Barta bounds for the 2pσ level of LiH³⁺ at R = 2.5

An electron in ℝ³ has H = −½Δ − 3/r_A − 1/r_B in atomic units, with A and B fixed 2.5 apart. With ξ = (r_A+r_B)/2.5 and η = (r_B−r_A)/2.5, 2pσ is f(ξ)g(η), where f has no node and g has one node. We enclose its energy E without any integral.

Bounds are rounded outwards (lower ones down, upper ones up). Gaps come from the printed bounds.

For E = −(8/25)p², 2r_Ar_B(H−E) acts on fg as the sum of
X = −(ξ²−1)∂² − 2ξ∂ + p²(ξ²−1) − 10ξ and Y = −(1−η²)∂² + 2η∂ + p²(1−η²) − 5η.
X's lowest eigenvalue α and Y's second β grow with p and cancel at 2pσ, so α + β ≥ 0 at some p proves E ≥ −(8/25)p². Barta's inequality, applied between the nodes, keeps them within the ranges of Xf/f and Yg/g for trial functions with the right numbers of nodes. These ratios have poles unless Xf and Yg vanish at the nodes.

From below, take p = 2.398, t = (ξ−1)/(ξ+1) in [0,1), and f = (ξ+1)^(1.086) e^(−2.398ξ)h(t). Then Xf/f has the term (4.796×2.086 − 10)ξ ≥ 0.004456, and the rest is −6.2945 − 1.1794t − [t(1−t)²h″ + (1 − 9.42t − 1.172t²)h′]/h. Put h = exp(∫v dt) with v = 0.123. That makes the rest
−6.4175 − 0.0359t + 0.1744t² − 0.0151t³,
whose turning and end values are −6.4175 at t = 0, −6.4193 at 0.10 and −6.2940 at 1. Adding the ξ term's 0.004456, α ≥ −6.415.
Put g = (η−0.746)exp(∫v dη) with v = ℓ + (η−0.746)(0.745 − 0.376η), where ℓ ≈ 1.6821 has the least degree that makes Yg vanish at 0.746. Then Yg/g = 5.7504 − 5η − 5.7504η² − (1−η²)(2.2942 + 1.5582η + 0.2046η² − 0.7712η³ + 0.1414η⁴) + 2η(1.1264 + 1.0255η − 0.376η²) − (−3.0197 − 4.1163η − 1.49η² + 0.752η³), the last bracket coming from differentiating the factor (η−0.746). That is
6.4760 − 0.1892η − 0.1198η² + 0.8253η³ + 0.0632η⁴ − 0.7712η⁵ + 0.1414η⁶,
whose turning and end values are 6.6957 at η = −1, 6.4278 at −0.71, 6.5039 at −0.25, 6.4275 at 0.36, 6.4810 at 0.82 and 6.4257 at 1. So β ≥ 6.425, α + β ≥ 0.01, and E ≥ −(8/25)(2.398)² ≥ −1.841. Here and below, coefficients are shown rounded, but each step and value uses the exact ones.

From above, take p = 2.375, and f = (ξ+1)^(1.105) e^(−2.375ξ)h(t). Then Xf/f has the term (4.75×2.105 − 10)ξ ≤ −0.00125, and the rest is −6.3538 − 1.2210t − [t(1−t)²h″ + (1 − 9.29t − 1.21t²)h′]/h. Put h = exp(∫v dt) with v = 0.116. That makes the rest
−6.4698 − 0.1568t + 0.1673t² − 0.0135t³,
whose turning and end values are −6.4698 at t = 0, −6.5080 at 0.50 and −6.4728 at 1. Adding the ξ term's −0.00125, α ≤ −6.471.
Put g = (η−0.746)exp(∫v dη) with v = ℓ + (η−0.746)(0.708 − 0.346η), where ℓ ≈ 1.6821 has the least degree that makes Yg vanish at 0.746. Then Yg/g = 5.6406 − 5η − 5.6406η² − (1−η²)(2.2978 + 1.5377η + 0.1348η² − 0.6686η³ + 0.1197η⁴) + 2η(1.1540 + 0.9661η − 0.346η²) − (−3.0937 − 4.0563η − 1.416η² + 0.692η³)
= 6.4366 − 0.1735η − 0.1295η² + 0.8223η³ + 0.0151η⁴ − 0.6686η⁵ + 0.1197η⁶,
whose turning and end values are 6.4618 at η = −1, 6.3281 at −0.79, 6.4602 at −0.23, 6.3922 at 0.36, 6.4570 at 0.85 and 6.4222 at 1. So β ≤ 6.462, α + β ≤ −0.009, and E ≤ −(8/25)(2.375)² ≤ −1.805.

At p = 2.398, α's floor −6.415 becomes −7.47 without the coefficient 0.123. At p = 2.398, β's floor 6.425 becomes 4.50 with the node 0.746 at 0.696, 5.77 with the node 0.746 at 0.796, 4.09 without the coefficient 0.745 and 5.38 without the coefficient −0.376. Without (ξ+1)^(1.086), Xf/f would fall like −5.204ξ and give no bound.

Tuning p, the nodes and the polynomials in the two exponents, of the listed degrees in t and η, gives these bounds on E. It starts from a fit to the finite-difference results below. The slack is how far the floors lie under α and β at the true p.
degrees | lower | upper | gap/(−E) | slack under α, β | time
0, 1 | −3.86 | −1.55 | 127% | 1, 3 | 70 ms
0, 2 | −2.17 | −1.71 | 25% | 1, 0.5 | 0.1 s
1, 3 | −1.837 | −1.807 | 1.6% | 0.001, 0.05 | 0.1 s
1, 4 | −1.834 | −1.808 | 1.4% | 0.001, 0.04 | 0.1 s
2, 5 | −1.8260 | −1.8231 | 0.16% | 0.0001, 0.006 | 90 ms
3, 7 | −1.82474 | −1.82421 | 0.029% | <10⁻⁶, 0.001 | 0.1 s
4, 9 | −1.824450 | −1.824399 | 0.0028% | <10⁻⁶, 9×10⁻⁵ | 0.1 s

Finite differences, uncertified, give E ≈ −1.82443 and α = −β ≈ −6.445, with g vanishing at η ≈ 0.746.